Moment hierarchy for the spin-1/2 Heisenberg model on the triangle-decorated Union Jack lattice, J = (1, 1, 1, 1, 1)

Spins 1/2 sit on the infinite Union Jack lattice with an extra site joined to both ends of every bond. Its 2D cell has eight sites (A, B, C1, C2, D1 to D4), and A(1,0) is A shifted by (1,0) cells. Each cell's 18 bonds form five symmetry classes:
class 1, J₁ = 1: A–A(1,0), A–A(0,1) (original bonds, making a connected net)
class 2, J₂ = 1: A–C1, A–C1(−1,0), A–C2, A–C2(0,1) (making a connected net)
class 3, J₃ = 1: A–B, A–B(−1,0), A–B(0,1), A–B(−1,1) (original bonds, making a connected net)
class 4, J₄ = 1: A–D1, A–D2, A–D3, A–D4(−1,0) (making four-arm stars)
class 5, J₅ = 1: B–D1, B–D2(0,−1), B–D3(1,−1), B–D4 (making four-arm stars)
H = Σ J Sᵢ·Sⱼ counts each bond once, with ħ = 1. Bound the ground-state energy per site, e.

Bounds and proved ranges are rounded outwards (lower ends down, upper ends up), and a tiny safety margin can shift even round values. Gaps and percentages come from the printed numbers.

Let c₁, c₂, c₃, c₄, c₅ be the means of ⟨S·S⟩ over each class. Then e = 0.25 c₁ + 0.5 c₂ + 0.5 c₃ + 0.5 c₄ + 0.5 c₅. Adding angular momenta shows c₁ + 2c₂ ≥ −3/4 on a triangle (A, C1, A(1,0)) and c₃ + c₄ + c₅ ≥ −3/4 on a triangle (A, B, D1). Multiplying by 0.25 and 0.5 and summing gives e ≥ −0.5625.

Any state bounds e from above. These repeat a unit along the given cell vectors, perhaps with commuting or disjoint gates on top, so that interval arithmetic can evaluate them on the infinite lattice.
optimized unit | repeated by | e ≤
16 unentangled spins | (1,1) (1,−1) | −0.2812
16 spins with 36 commuting gates exp(−iθSᶻSᶻ), one a bond, in local axes | (1,1) (1,−1) | −0.3618
one 16-site cluster | (1,1) (1,−1) | −0.3642
one 16-site cluster joined by three 4-site gates | (1,1) (1,−1) | −0.3905

The matrix ⟨P†Q⟩ over any list of operators is positive semidefinite in every state. A ground state averaged over symmetries keeps its energy, so entries can be equated under translations and 8 point operations, and many vanish or coincide by spin symmetries and time reversal. Optimizing over the remaining entries, or moments, is a semidefinite program, whose dual certificate is verified in interval arithmetic. Lists are centred on A, B, C1 and D1, with 1 included, and reach is the sum of an operator's sites' distances from the centre, in bonds. For example, with A, A(1,0), C1 as sites 0 to 2, the matrix's real part, summed over components, includes
P \ Q | S₀ | S₁ | S₂ | iS₀×S₁ | iS₀×S₂
S₀ | 3/4 | c₁ | c₂ | −c₁ | −c₂
S₁ | c₁ | 3/4 | c₂ | c₁ | 0
S₂ | c₂ | c₂ | 3/4 | 0 | c₂
iS₀×S₁ | −c₁ | c₁ | 0 | 3/8 − (1/2)c₁ | (1/2)c₂
iS₀×S₂ | −c₂ | 0 | c₂ | (1/2)c₂ | 3/8 − (1/2)c₂

rung | operators added (how many at each centre) | moments | e ≥ | relative gap to −0.3905 | uncertified c₁, c₂, c₃, c₄, c₅ | seconds
1 | Sᵢ to reach 1 (17+9+3+3) | 27 | −0.8438 | 116% | −0.37, −0.38, −0.37, −0.38, −0.38 | <0.1
2 | Sᵢ to reach 3 (145+129+93+73) | 305 | −0.8438 | 116% | −0.37, −0.38, −0.37, −0.38, −0.38 | 0.7
3 | Sᵢ·Sⱼ on bonds to reach 4 (136+104+59+41) | 786 | −0.5626 | 44% | −0.11, −0.32, −0.10, −0.28, −0.37 | 1
4 | Sᵢ×Sⱼ on bonds to reach 3 (96+64+31+23) | 1395 | −0.4723 | 21% | −0.05, −0.28, −0.05, −0.28, −0.32 | 3
5 | rank-2 SᵢSⱼ on bonds to reach 3 (96+64+31+23) | 1395 | −0.4723 | 21% | −0.05, −0.28, −0.05, −0.28, −0.32 | 4
6 | Sᵢ to reach 4 (257+241+189+161); Sᵢ·Sⱼ on bonds to reach 6 (312+280+199+155); Sᵢ×Sⱼ on bonds to reach 5 (248+216+147+109); rank-2 SᵢSⱼ on bonds to reach 6 (312+280+199+155) | 4323 | −0.4723 | 21% | −0.04, −0.28, −0.05, −0.28, −0.32 | 120
Rank 2 is the symmetric traceless part of the tensor product. The levels of an eight-arm star require 4c₂ + 4c₃ ≥ −2.5, but rungs 1 and 2 have −3.00 and −3.00. Rung 3 has −1.68.

Starting from rung 5's −0.4723, each group of operators is either dropped or extended by one shell, and the extensions' gains were used to choose rung 6:
operators | e ≥ if dropped | next reach (how many) | moments | e ≥ if extended
Sᵢ | −0.5188 | 4 (257+241+189+161) | 1643 | −0.4723
Sᵢ·Sⱼ on bonds | −0.4724 | 5 (248+216+147+109) | 1886 | −0.4723
Sᵢ×Sⱼ on bonds | −0.5188 | 4 (136+104+59+41) | 1741 | −0.4723
rank-2 SᵢSⱼ on bonds | −0.4723 | 4 (136+104+59+41) | 1741 | −0.4723
Adding Sᵢ·Sⱼ on bonds gained 0.2812 at first, but only 0.0001 of that is lost by dropping them now.

Rung 4 raises the −0.5625 worked out above to −0.4723, with a separate certificate that isn't printed. So −0.4723 ≤ e ≤ −0.3905, which is 0.1093 to 0.1911 below the unentangled state's −0.2812. Minimizing and maximizing a mean under rung 5 and e ≤ −0.3905 bounds it too.
symmetry-averaged mean | rung 6, uncertified | best trial state | proved range
c₁ | −0.044 | 0.088 | ≥ −0.337
c₂ | −0.276 | −0.287 | −0.385 to −0.001
c₃ | −0.045 | 0.042 | not run
c₄ | −0.277 | −0.239 | not run
c₅ | −0.324 | −0.342 | −0.403 to 0.043
S·S on A–D4 (2 steps) | 0.036 | not run | ≥ −0.356
S·S on A–D4(0,1) (2 steps) | −0.055 | not run | ≥ −0.443
S·S on A–D4(0,−1) (3 steps) | −0.106 | not run | ≥ −0.500
S·S on A–D4(1,0) (3 steps) | −0.093 | not run | not run
S·S on A–D4(1,−1) (4 steps) | −0.049 | not run | not run

At other values of the spin S, rung 5 and a state with commuting gates, its repeating unit and angles chosen afresh for each row, give these bounds, beside the rung's uncertified means, all divided by S²:
S | e/S² ≥ | e/S² ≤ | relative gap | c₁ | c₂ | c₃ | c₄ | c₅ | S·S on A–D4
1 | −1.5398 | −1.2722 | 21% | −0.31 | −0.84 | −0.29 | −0.86 | −0.94 | 0.49
3/2 | −1.3975 | −1.2223 | 14% | −0.37 | −0.73 | −0.35 | −0.74 | −0.79 | 0.64
2 | −1.3272 | −1.1977 | 11% | −0.40 | −0.67 | −0.38 | −0.69 | −0.72 | 0.72
5/2 | −1.2855 | −1.1830 | 8.7% | −0.42 | −0.64 | −0.40 | −0.65 | −0.68 | 0.77
3 | −1.2580 | −1.1733 | 7.2% | −0.43 | −0.61 | −0.41 | −0.62 | −0.65 | 0.80